Stark shift of pyruvic acid at 3 kV/cm

Treat pyruvic acid (SMILES CC(=O)C(=O)O), with the dihedrals O(terminal)–C–C–O near 180° and O–C–O–H near 0°, as a rigid rotor with principal axes a, b and c, ignoring nuclear spin and any torsion or inversion (whose tunnelling can average away a component of a real dipole). Its calculated dipole (B3LYP/def2-SVPD) is 0.48 D along the a axis and 1.21 D along the b axis. With no angular momentum about the field, a state is a function of the field's direction n = (x, y, z) in the frame (a, b, c). In GHz, with its rounded rotational constants, a coupling of 0.5034 per D·kV/cm and L = −i n×∇ on the unit sphere,

H = 5.63 L_x² + 3.47 L_y² + 2.17 L_z² − 0.72x − 1.83y.

Bound its lowest eigenvalue E, and how well 3 kV/cm orients the dipole. All claims are about this model, not about experiment.

Bounds, including derived ones and any figure marked "at least", are rounded outwards (lower ones down, upper ones up), and the field term's minimum is rounded down. Gaps and percentages come from the printed bounds.

The field term alone gives E ≥ −1.96655. To use the kinetic energy, take Barta's bound E ≥ min Hψ/ψ with ψ = exp(k·n). The linear part of this local energy is (5.64k_x − 0.72)x + (7.8k_y − 1.83)y, when k_z = 0, and the rest is −5.63(n×k)_x² − 3.47(n×k)_y² − 2.17(n×k)_z². Cancelling the linear part, with k ≈ (0.128, 0.235, 0), proves E ≥ −0.367. The better choice k = (0.11, 0.21, 0) has

Hψ/ψ ≈ −0.0996x − 0.192y − 0.0957x² + 0.1003xy − 0.0263y² − 0.2903z².

Add 0.291(x² + y² + z² − 1), which is zero, and complete the squares:

0.1953(x + 0.2567y − 0.255)² + 0.2519(y − 0.3304)² + 0.00073z² − 0.3312.

Done in exact fractions, this gives E ≥ −0.332.

From above, k = (0.125, 0.23, 0) has |⟨n⟩| = coth 2|k| − 1/(2|k|) = 0.1714073, with |k| = 0.2617728, and energy (0.1714073/0.2617728)(2.82·0.125² + 3.9·0.23² − 0.72·0.125 − 1.83·0.23). Hence E ≤ −0.17059.

For a convergent ladder, keep the spherical harmonics up to J, and within the rest replace the field term by its minimum, about −1.96655. That lowers H and leaves only shell J + 1 coupled; higher shells lie above 2.17(J + 2)(J + 3) − 1.96655. At J = 0 the coupled levels solve E = −0.72²/[3(3.673 − E)] − 1.83²/[3(5.833 − E)], the rest of shell 1 lies at 7.133, and the bound is the least of all these.

J | lower | Ritz (upper) | gap/|E| | time
0 | −0.23 | 0 | 135% | 5 ms
1 | −0.1711 | −0.1698 | 0.76% | 5 ms
2 | −0.1708973 | −0.1708957 | 0.00094% | 5 ms
3 | −0.17089715 | −0.17089714 | 5.9×10⁻⁶% | 7 ms

So the exponentials miss E by 94% from below and 0.18% from above, and the ladder passes them at J = 0 and J = 2. Second-order perturbation theory, −(0.72²/5.64 + 1.83²/7.8)/3 = −0.17375, is too low by at least 0.0028. Harmonic libration about the field, with quanta 2.921 and 4.583, gives half their sum less 1.96655, or 1.7855, too high by at least 1.9. Taken alone, the dipole along a gives [−0.030518, −0.030517] and the dipole along b gives [−0.14130, −0.14129]; their sum is too low by at least 0.00090.

E is concave in the field, and its slope against the relative field is −√(0.72² + 1.83²)⟨cos⟩, for the angle between dipole and field. At 2.97 and 3.03 kV/cm it is at least −0.167551 and −0.174276, against at most −0.170897 midway. So (−0.167551 + 0.170897)/0.01 ≤ √(0.72² + 1.83²)⟨cos⟩ ≤ (−0.170897 + 0.174276)/0.01, and for pyruvic acid ⟨cos⟩ lies in [0.1701, 0.1719]. The last Ritz state has ⟨n⟩ = (0.082, 0.152, 0), uncertified, for a dipole along (0.366, 0.931, 0). The next eigenvalue of this H, 5.64 above E without a field, lies in [5.600789, 5.600790] by the last row's matrices, which is 5.77168 to 5.77169 above it.

Gaps and ratios use the printed bounds unless stated. Intermediate decimals and uncertified values are each rounded from full precision, but the libration estimate uses the printed ones. The comparisons with E use the table's best bounds, which are tighter than the worked exponentials'.